Weighted cluster bounds for the Hubbard model on the honeycomb bilayer at n = 1/4

Spin-½ electrons move on an infinite two-dimensional lattice with sites A, B, C and D in each cell. Each cell's bonds, with the far end's cell offset in brackets, are of two types:
  α: A–B, C–D, B–A(1,0), D–C(1,0), B–A(0,1), D–C(0,1), with t = 1
  β (between the layers): A–C, B–D, with t = 0.5
Each site has four bonds.

  H = −Σ_bonds t T_ij + Σ_sites U d_i,

with T_ij = Σ_σ (c†_iσ c_jσ + h.c.), n_i = n_i↑ + n_i↓ and d_i = n_i↑ n_i↓. Here U = 10. There are n = 1/4 electrons per site, or 1 per cell, and e is the ground-state energy per site. How well do clusters of 2 to 8 sites, and stars, bound e from below?

Bounds are rounded outwards (lower ones down, upper ones up), and levels are rounded down unless marked “about”; a tiny safety margin can shift even round values. Unless stated otherwise, gaps and percentages come from the printed numbers.

Single bonds. Sharing each site's terms equally among its bonds writes H − μ Σ n_i, with μ = −4, as a sum of two-site operators h.
  α, 6 per cell: h = −T_12 + 2.5(d_1 + d_2) + (n_1 + n_2). Its covalent and even ionic singlets form [[2, −2], [−2, 4.5]]. With N = 0 to 4 electrons the lowest levels are 0, 0, 3.25 − 0.25√89 ≥ 0.8915, 4.5 and 9.
  β, 2 per cell: h = −0.5 T_12 + 2.5(d_1 + d_2) + (n_1 + n_2). Its covalent and even ionic singlets form [[2, −1], [−1, 4.5]]. The levels are 0, 0.5, 3.25 − 0.25√41 ≥ 1.6492, 5 and 9.
A cell has ⟨Σ n_i⟩ = 1, so e ≥ [6 × (0) + 2 × (0) − 4]/4 = −1.0000.

Stars. Give each site its own terms, with μ = −1.5, and half of each of its bonds. Its neighbours then enter through a single orbital 2, with hopping ½√(Σt²).
  Σt² = 3 × 1² + 0.5², so h = −√0.8125 T_12 + 10 d_1 + 1.5 n_1, with lowest levels 0, 0.75 − 0.25√22 ≥ −0.4227, −0.7591, 7.25 − 0.25√542 ≥ 1.4297 and 13 for N = 0 to 4.
So e ≥ [4 × (−0.7591) − 1.5]/4 = −1.1341.

Upper bounds come from trial states. Uncorrelated sites, filled at random so as to minimize just the on-site terms, have energy 0. A Hartree–Fock state (local spins up to 0.12, a net spin of 0.12 per site) gives e ≤ −0.5726. Separate strips holding 7/8 of the bonds, in matrix-product states of bond dimension 120, give e ≤ −0.5691. A gap is the distance from a lower bound to −0.5726, relative to the energy 0.5726 gained over the uncorrelated sites.

Anderson's clusters. Averaging a ground state over the lattice's symmetries keeps its energy and gives equivalent terms equal means. All sites are equivalent. So if a cluster operator h has the same total coefficient, for each type of term, as one cell of H − μ Σ n_i, then 4e − μ = ⟨h⟩, which is at least the lowest level λ of h over all sectors of particle number and Sᶻ. Each bound has its own best μ, and a cluster's means refer to a mixture of the lowest states of h with the right density. The table gives the lower bound on e when each total is shared equally, and when the shares are optimized. Sites are named by position, so B10 is site B of cell (1,0).
row | sites | shape | bonds | largest sector | equal weights | optimized | gap | seconds
(a) | A00 B00 C00 | path | 1α 1β | 9 | −1.1406 | −0.8751 | 53% | <0.1
(b) | A00 B00 C00 D00 | 4-ring | 2α 2β | 36 | −0.8751 | −0.8751 | 53% | <0.1
(c) | A00 B00 D00 A01 | star | 2α 1β | 36 | −1.0898 | −0.8751 | 53% | <0.1
(d) | A00 B00 C00 D00 A01 | 4-ring, one dangling site | 3α 2β | 100 | −0.8897 | −0.8420 | 47% | 0.2
(e) | A00 B00 D00 A01 A10 | star | 3α 1β | 100 | −1.0321 | −0.8323 | 45% | <0.1
(f) | A00 B00 C00 D00 A01 C01 | two 4-rings | 4α 3β | 400 | −0.8689 | −0.8280 | 45% | 0.3
(g) | A00 B00 C00 D00 A01 A10 | 4-ring, two dangling sites | 4α 2β | 400 | −0.9177 | −0.8221 | 44% | 0.4
(h) | A00 B00 C00 D00 A01 C01 A10 | two 4-rings, one dangling site | 5α 3β | 1225 | −0.9002 | −0.8188 | 43% | 1
(i) | A00 B00 C00 D00 A01 C01 A10 C10 | three 4-rings | 6α 4β | 4900 | −0.9185 | −0.8173 | 43% | 4
With equal weights (d), (e), (g), (h) and (i) each lose to some smaller cluster. Optimized, (d) with 5 sites beats every equal-weight row. At equal size, optimized (e) beats (d) and (g) beats (f) despite having fewer bonds.

Number the sites as listed, from 1. Row (a) has bonds α 12, β 13. Its optimized weights, at μ = −3.5, round to
  h = −6 T_12 − T_13 + 13.34 d_1 + 13.33 d_2 + 13.33 d_3 + 7 n_1 + 6 n_2 + n_3.
With 0, 1, 2, … electrons the lowest levels are about 0.000, 0.000, 1.20, 6.85, 21.11, 42.10, 68.00. The proved minimum gives e ≥ [−0.0001 − 3.5]/4 ≥ −0.8751.

Row (f) has bonds α 12 25 34 46, β 13 24 56. Its optimized weights, at μ = −2.92, round to
  h = −6(T_12 + T_25 + T_34 + T_46)/4 − 0.31(T_13 + T_56)/2 − 0.69 T_24 + 17.54(d_1 + d_3 + d_5 + d_6)/4 + 22.46(d_2 + d_4)/2 + 5.42(n_1 + n_3 + n_5 + n_6)/4 + 6.26(n_2 + n_4)/2.
The levels are about 0.00, −0.390, −0.393, 0.50, 1.60, 4.38, 7.42, 12.68, 18.18, 25.58, 33.47, 47.84, 63.36. The proved minimum gives e ≥ [−0.3934 − 2.92]/4 ≥ −0.8284. A separate certificate, not shown, has less rounded coefficients, and its own minimum over all particle numbers gives −0.8280.

Row (g) has bonds α 12 25 26 34, β 13 24. Its optimized weights, at μ = −2.8, round to
  h = −2.05 T_12 − 3.23(T_25 + T_26)/2 − 0.72 T_34 − 0.32 T_13 − 0.68 T_24 + 6.81 d_1 + 16.84 d_2 + 3.12 d_3 + 5.09 d_4 + 8.14(d_5 + d_6)/2 + 1.84 n_1 + 5.05 n_2 + 0.82 n_3 + 1.03 n_4 + 2.46(n_5 + n_6)/2.
The levels are about 0.00, −0.489, −0.488, 0.24, 1.43, 3.29, 6.80, 11.01, 16.11, 22.31, 29.01, 39.88, 62.40. The proved minimum gives e ≥ [−0.4889 − 2.8]/4 ≥ −0.8223. A separate certificate with less rounded coefficients gives −0.8221.

Row (i) has bonds α 12 25 27 34 46 48, β 13 24 56 78. In its certificate, at μ = −2.11, h is the sum over rows of the coefficient times the average of the operators.
operators | equal share | mean at equal shares (uncertified) | optimized coefficient, rounded
T_ij on β bonds, total −1:
  T_13, T_56, T_78 | 3/4 | 0.27 | −0.09
  T_24 | 1/4 | 0.61 | −0.91
d_i, total 40:
  d_1, d_3, d_5, d_6, d_7, d_8 | 3/4 | 0.0007 | 15.09
  d_2, d_4 | 1/4 | 0.01 | 24.91
n_i, total 8.44:
  n_1, n_3, n_5, n_6, n_7, n_8 | 3/4 | 0.18 | 2.73
  n_2, n_4 | 1/4 | 0.47 | 5.71
The terms that leave no choice add −6(T_12 + T_25 + T_27 + T_34 + T_46 + T_48)/6.
The levels are about 0.00, −0.71, −1.159, −1.136, −1.00, −0.33, 0.37, 1.92, 3.66, 6.46, 9.27, 12.13, 15.00, 19.89, 25.52, 40.44, 56.88. The proved minimum gives e ≥ [−1.1592 − 2.11]/4 = −0.8173. Equal weights let ⟨T_24⟩ exceed ⟨T_13⟩ by 0.34, and the optimum brings both to about 0.41.

Reweighting (i) gains 0.1012, or 29% of its gap at equal weights. By the unrounded bounds of separate runs, reweighting only n_i gives 95% of that gain, only T_ij gives 28% and only d_i gives 8%. Reweighting all but n_i gives 29%, all but T_ij gives 97% and all but d_i gives 95%.

The gap 0.2447 of (i) splits among the terms of H by the difference of their uncertified means:
term | coefficient per site | mean in the bound | in the best trial state | part of the gap
T_ij on α bonds | −1.5 | 0.4889 | 0.3465 | 0.214
T_ij on β bonds | −0.25 | 0.4127 | 0.2115 | 0.050
d_i | 10 | 0.0019 | 0.0000 | −0.019

Result: −0.8173 ≤ e ≤ −0.5726, a gap of 43%. The lower bound comes from row (i), as worked above.